Temple's bound with a proved gap for a 10-site piece of the triangular lattice in the Hubbard model

The sites, with one orbital each, lie on a triangular grid:

   1   2   3   4       5
 6   7   8       9  10

The 13 nearest-neighbour bonds are 1–2–3–4, 6–7–8, 9–10, 1–6, 1–7, 2–7, 2–8, 3–8, 4–9 and 5–10. The Hamiltonian is H = −t Σ hᵢⱼ + U Σ nᵢ↑nᵢ↓, where hᵢⱼ = Σσ (c†ᵢσ cⱼσ + h.c.) hops along a bond. Here t = −1 and U = 1, so energies are in units of |t|.

With six electrons and total spin 1, this finite lattice model has 6,930 multiplets, with energies E₀ ≤ E₁ ≤ …. We bound E₀ from both sides, using only products of the Hamiltonian with vectors.

Bounds are rounded outwards: lower ones (including Temple's ρ) down, and upper ones (the mean energies) up. Differences and percentages come from the printed numbers.

Temple's inequality says that a state with mean energy m and variance σ² gives E₀ ≥ m − σ²/(ρ − m), provided that m < ρ ≤ E₁. It follows from ⟨(H − E₀)(H − ρ)⟩ ≥ 0. A Ritz value for E₁ is an upper bound, so it can't serve as ρ. But the repulsion is positive, so no level Eⱼ falls as U grows, and at U = 0 all are known. The one-electron levels are −2.0131, −1.6180, −1.5602, −1, −0.4653, −0.2720, 0.6180, 1.3260, 1.7709 and 3.2138. Listing their occupations from the lowest up, the free triplets begin:

level | occupations | energy
E₀ | 2211 | −9.8224
E₁ | 2121 | −9.7646
E₂ | 1221 | −9.3695
E₃ | 22101 | −9.2877
E₄ | 21201 | −9.2299
E₅ | 2112 | −9.2044
E₆ | 221001 | −9.0944
E₇ | 212001 | −9.0366
E₈ | 12201 | −8.8348
E₉ | 1212 | −8.8093
E₁₀ | 1122 | −8.7515

The free E₁ gives ρ = −9.765, but at U = 1 the best trial state has m = −9.116461, which is above it. So start from E₁₀ ≥ −8.752 and raise U in steps, with the start and the steps planned from the numerical low spectrum up to the final U. Eⱼ ≥ x means that at most j levels lie below x, so finding i of them in a window under x leaves at most j − i below the window, there and at all larger U. Residuals verify each value to 10⁻⁴ (0.3 s in all, without the planning).

U | known | eigenvalues found below that | conclusion
0.05 | E₁₀ ≥ −8.752 | −8.7696, −8.7884 | E₈ ≥ −8.789
0.25 | E₈ ≥ −8.789 | −8.8317, −8.8967 | E₆ ≥ −8.897
0.35 | E₆ ≥ −8.897 | −8.9208, −8.9398 | E₄ ≥ −8.940
0.45 | E₄ ≥ −8.940 | −8.9475 | E₃ ≥ −8.948
0.55 | E₃ ≥ −8.948 | −8.9644 | E₂ ≥ −8.965
1 | E₂ ≥ −8.965 | −9.0248 | E₁ ≥ −9.025

So ρ = −9.025 is valid at U = 1, whereas such a chain from E₇ or E₈ is estimated to end near −9.19 or −9.09. The trial states are Lanczos vectors grown from the free ground triplet, which has Σ⟨nᵢ↑nᵢ↓⟩ = 0.106 + 0.170 + 0.119 + 0.081 + 0.014 + 0.055 + 0.078 + 0.062 + 0.063 + 0.066 = 0.814, and so m ≈ −9.8224 + 1×0.814. The tridiagonal matrix begins with −9.01, −3.61, −2.55, −1.25, 1.39 on its diagonal and 0.67, 2.47, 3.25, 3.92 beside it. Lehmann's bound is Temple's for the vector of the same Krylov space that makes it highest. Widths are shares of the 0.108 that m gains in all.

Lanczos steps | m ≥ E₀ | σ² | ρ − m | Temple | width | Lehmann | width
0 | −9.008 | 0.449 | −0.017 | no bound | – | no bound | –
1 | −9.090 | 0.0897 | 0.065 | −10.47 | 1278% | −10.28 | 1102%
2 | −9.106 | 0.0315 | 0.081 | −9.50 | 365% | −9.39 | 263%
3 | −9.1120 | 0.0137 | 0.0870 | −9.27 | 146% | −9.210 | 91%
4 | −9.113 | 0.00558 | 0.088 | −9.177 | 59% | −9.152 | 36%
6 | −9.115 | 0.00208 | 0.090 | −9.139 | 22% | −9.126 | 10%
8 | −9.11605 | 0.000689 | 0.09105 | −9.1237 | 7.1% | −9.1193 | 3.0%
10 | −9.11626 | 0.000314 | 0.09126 | −9.1198 | 3.3% | −9.1175 | 1.1%
12 | −9.11634 | 0.000136 | 0.09134 | −9.1179 | 1.4% | −9.11683 | 0.45%
15 | −9.116388 | 0.000062 | 0.091388 | −9.11707 | 0.63% | −9.11654 | 0.14%
20 | −9.116431 | 0.000041 | 0.091431 | −9.11688 | 0.42% | −9.116473 | 0.039%
25 | −9.116461 | 0.000016 | 0.091461 | −9.11664 | 0.17% | −9.116468 | 0.0065%

Taking E₀ ≈ −9.116461, after three steps the upper bound is off by 0.0045 and Temple's by 0.15. The inequality allows the admixed states to sit at ρ, 0.0915 above E₀, while their typical excitation energy σ²/(m − E₀) is 0.0137/0.0045 ≈ 3.0. Temple's last bound is −9.11664, and Lehmann's best gives −9.116468 ≤ E₀ ≤ −9.116461. This triplet is nondegenerate, with the next at least 0.091461 higher.